One electron on the bare nuclei of C₄H₆N₂ (SMILES Nc1ccc[nH]1)

The 12 nuclei of C₄H₆N₂ are fixed by this idealized Z-matrix, in bohr and degrees:
N1
C2 N1 2.55
C3 C2 2.6 N1 131
C4 C3 2.7 C2 107 N1 180
C5 C4 2.6 C3 107 C2 0
N6 C5 2.6 C4 108 C3 0
H7 N1 1.9 C2 119 C3 10
H8 N1 1.9 C2 122 C3 165
H9 C3 2.05 C2 126 N1 0
H10 C4 2.05 C3 127 C2 180
H11 C5 2.05 C4 131 C3 180
H12 N6 1.9 C2 125 N1 0
One nonrelativistic electron in ℝ³ has H = −½Δ − Σ Zᵢ/rᵢ in atomic units. We enclose the deepest levels of this ion, C₄H₆N₂⁴³⁺.

Bounds are rounded outwards (lower ones down, upper ones up). Percentages come from the printed numbers.

Near a nucleus Z, the other 11 attract by Φ + U₁ + U₂ + …, where the multipole Uₗ has the angular mean square (Mₗrˡ)²/(2l+1), so M₁ is the field. Its 1s level should be near e = −Z²/2 − Φ. Distances are shown rounded, but all sums use them unrounded.
N1: Φ = 6/2.55 + 6/4.69 + 6/6.78 + 6/6.63 + 7/4.44 + 2×1/1.9 + 1/5.48 + 1/8.72 + 1/8.43 + 1/4.99 ≈ 8.667, so e ≈ −33.167. The fields, 0.92 from C2, 0.35 from N6, 0.28 from H7, 0.28 from H8 and 7 more, combine to M₁ = 1.54; M₂ = 0.510 and M₃ = 0.247.
C2: Φ = 7/2.55 + 6/2.6 + 6/4.26 + 6/4.22 + 7/2.57 + 1/3.85 + 1/3.90 + 1/4.15 + 1/6.25 + 1/6.15 + 1/3.98 ≈ 11.940, so e ≈ −29.940. The fields, 1.1 from N1, 1.1 from N6, 0.89 from C3, 0.34 from C5 and 7 more, combine to M₁ = 0.707; M₂ = 0.751 and M₃ = 0.339.
C3: Φ = 7/4.69 + 6/2.6 + 6/2.7 + 6/4.26 + 7/4.19 + 1/5.20 + 1/6.34 + 1/2.05 + 1/4.26 + 1/6.28 + 1/6.02 ≈ 10.499, so e ≈ −28.499. The fields, 0.89 from C2, 0.82 from C4, 0.40 from N6, 0.33 from C5 and 7 more, combine to M₁ = 1.65; M₂ = 0.521 and M₃ = 0.231.
C4: Φ = 7/6.78 + 6/4.26 + 6/2.7 + 6/2.6 + 7/4.21 + 1/7.69 + 1/8.11 + 1/4.26 + 1/2.05 + 1/4.24 + 1/6.04 ≈ 10.012, so e ≈ −28.012. The fields, 0.89 from C5, 0.82 from C3, 0.40 from N6, 0.33 from C2 and 7 more, combine to M₁ = 1.69; M₂ = 0.499 and M₃ = 0.225.
C5: Φ = 7/6.63 + 6/4.22 + 6/4.26 + 6/2.6 + 7/2.6 + 1/8.06 + 1/7.43 + 1/6.25 + 1/4.15 + 1/2.05 + 1/4.01 ≈ 10.282, so e ≈ −28.282. The fields, 1.0 from N6, 0.89 from C4, 0.34 from C2, 0.33 from C3 and 7 more, combine to M₁ = 1.76; M₂ = 0.540 and M₃ = 0.261.
N6: Φ = 7/4.44 + 6/2.57 + 6/4.19 + 6/4.21 + 6/2.6 + 1/6.14 + 1/4.92 + 1/6.17 + 1/6.19 + 1/4.06 + 1/1.9 ≈ 10.539, so e ≈ −35.039. The fields, 0.91 from C2, 0.89 from C5, 0.35 from N1, 0.34 from C3 and 7 more, combine to M₁ = 1.54; M₂ = 0.562 and M₃ = 0.264.

Cutting space into disjoint balls and their exterior, with Neumann conditions, lowers every level. For a nucleus alone in a ball of radius d, the slopes of hydrogen's regular s and p solutions at Zd give floors, in units of Z²: N (d = 0.8) has its first two levels above −0.503×49 and −0.181×49; C (d = 0.9) has its first two levels above −0.504×36 and −0.183×36; H (d = 0.6) has no level under −2.557. In C2's ball the others attract by at most Σ Z/(distance − 0.9) ≈ 7/1.65 + 6/1.7 + 6/3.36 + 6/3.32 + 7/1.67 + 1/2.95 + 1/3.005 + 1/3.25 + 1/5.35 + 1/5.25 + 1/3.08, which rounds up to 17.3. The exterior's potential is harmonic, so it is lowest on some ball's surface. For each ball, here are that attraction, the floors under its first two levels, and the floor under the potential on its surface.
ball | others | first | second | surface
N1 | 11.5 | −36.2 | −20.4 | −20.3
C2 | 17.3 | −35.5 | −23.9 | −24.0
C3 | 14.6 | −32.8 | −21.2 | −21.3
C4 | 14.0 | −32.2 | −20.6 | −20.7
C5 | 14.5 | −32.7 | −21.1 | −21.2
N6 | 14.2 | −38.9 | −23.1 | −23.0
H12 (the worst H) | 13.7 | −16.3 | – | −15.4
So at most 6 levels lie under ρ = −24, set by C2's surface, and the ground energy is at least −38.9, against −968 for the united atom.

With that count, Temple's lower bound lies about σ²/(−24 − e) under the energy of a trial function with variance σ². A plain 1s has σ² ≈ M₁²/Z² + 9M₂²/2Z⁴ + 45M₃²/Z⁶. The factor 1 + Σ Uₗ(1/(lZ²) + r/((l+1)Z)), over l ≤ L, cancels those multipoles and gains about 9M₁²/4Z⁴ + 15M₂²/2Z⁶ + 525M₃²/8Z⁸.
N1: σ² ≈ 1.54²/49 + 0.510²/534 + 0.247²/2614 ≈ 0.049, and with every remainder bounded it is at most 0.049, costing 0.049/9.17 = 0.0053. Polarizing gains 0.0022 + 1.7×10⁻⁵ + 6.9×10⁻⁷, and leaves σ² ≤ 0.00074, 8.0×10⁻⁵, 4.8×10⁻⁵ for L = 1, 2, 3.
C2: σ² ≈ 0.707²/36 + 0.751²/288 + 0.339²/1037 ≈ 0.016, and with every remainder bounded it is at most 0.017, costing 0.017/5.94 = 0.0029. Polarizing gains 0.00087 + 9.1×10⁻⁵ + 4.5×10⁻⁶, and leaves σ² ≤ 0.0023, 0.00015, 2.7×10⁻⁵ for L = 1, 2, 3.
C3: σ² ≈ 1.65²/36 + 0.521²/288 + 0.231²/1037 ≈ 0.077, and with every remainder bounded it is at most 0.078, costing 0.078/4.50 = 0.017. Polarizing gains 0.0047 + 4.4×10⁻⁵ + 2.1×10⁻⁶, and leaves σ² ≤ 0.0016, 0.00027, 0.00020 for L = 1, 2, 3.
C4: σ² ≈ 1.69²/36 + 0.499²/288 + 0.225²/1037 ≈ 0.080, and with every remainder bounded it is at most 0.082, costing 0.082/4.01 = 0.020. Polarizing gains 0.0050 + 4.0×10⁻⁵ + 2.0×10⁻⁶, and leaves σ² ≤ 0.0015, 0.00028, 0.00022 for L = 1, 2, 3.
C5: σ² ≈ 1.76²/36 + 0.540²/288 + 0.261²/1037 ≈ 0.087, and with every remainder bounded it is at most 0.088, costing 0.088/4.28 = 0.021. Polarizing gains 0.0054 + 4.7×10⁻⁵ + 2.7×10⁻⁶, and leaves σ² ≤ 0.0018, 0.00035, 0.00026 for L = 1, 2, 3.
N6: σ² ≈ 1.54²/49 + 0.562²/534 + 0.264²/2614 ≈ 0.049, and with every remainder bounded it is at most 0.050, costing 0.050/11.0 = 0.0045. Polarizing gains 0.0022 + 2.0×10⁻⁵ + 7.9×10⁻⁷, and leaves σ² ≤ 0.00077, 7.5×10⁻⁵, 4.3×10⁻⁵ for L = 1, 2, 3.

Lehmann's method treats the 6 functions together: if (H−λ)(H−ρ) is negative on the span of m of them, m levels lie between λ and ρ. Terms between sites are bounded by Cauchy–Schwarz. This and Ritz's upper bounds take 0.9 s of interval arithmetic. The table has each level's enclosure without polarization, its widths before rounding as L grows, and the best enclosure.
level | near | L=0 | widths at L=1, 2, 3 | best | width/Φ
1 | N6 | [−35.0433, −35.0388] | 7×10⁻⁵, 6×10⁻⁶, 3×10⁻⁶ | [−35.041073, −35.041068] | 5×10⁻⁵%
2 | N1 | [−33.1728, −33.1673] | 8×10⁻⁵, 8×10⁻⁶, 5×10⁻⁶ | [−33.169605, −33.169600] | 6×10⁻⁵%
3 | C2 | [−29.9424, −29.9396] | 0.0004, 3×10⁻⁵, 6×10⁻⁶ | [−29.940633, −29.940627] | 5×10⁻⁵%
4 | C3 | [−28.516, −28.498] | 0.0003, 6×10⁻⁵, 4×10⁻⁵ | [−28.50342, −28.50337] | 0.0005%
5 | C5 | [−28.303, −28.282] | 0.0004, 8×10⁻⁵, 6×10⁻⁵ | [−28.28761, −28.28754] | 0.0007%
6 | C4 | [−28.033, −28.012] | 0.0004, 7×10⁻⁵, 5×10⁻⁵ | [−28.01740, −28.01733] | 0.0007%

The N levels spread over at least 1.87, from N6 up to N1. The C levels spread over at least 1.92, from C2 up to C4. To more digits C5's e is in [−28.2820669, −28.2820668], so level 5 lies between 0.00547 and 0.00555 below it. The balls' −38.9 was 11% too low.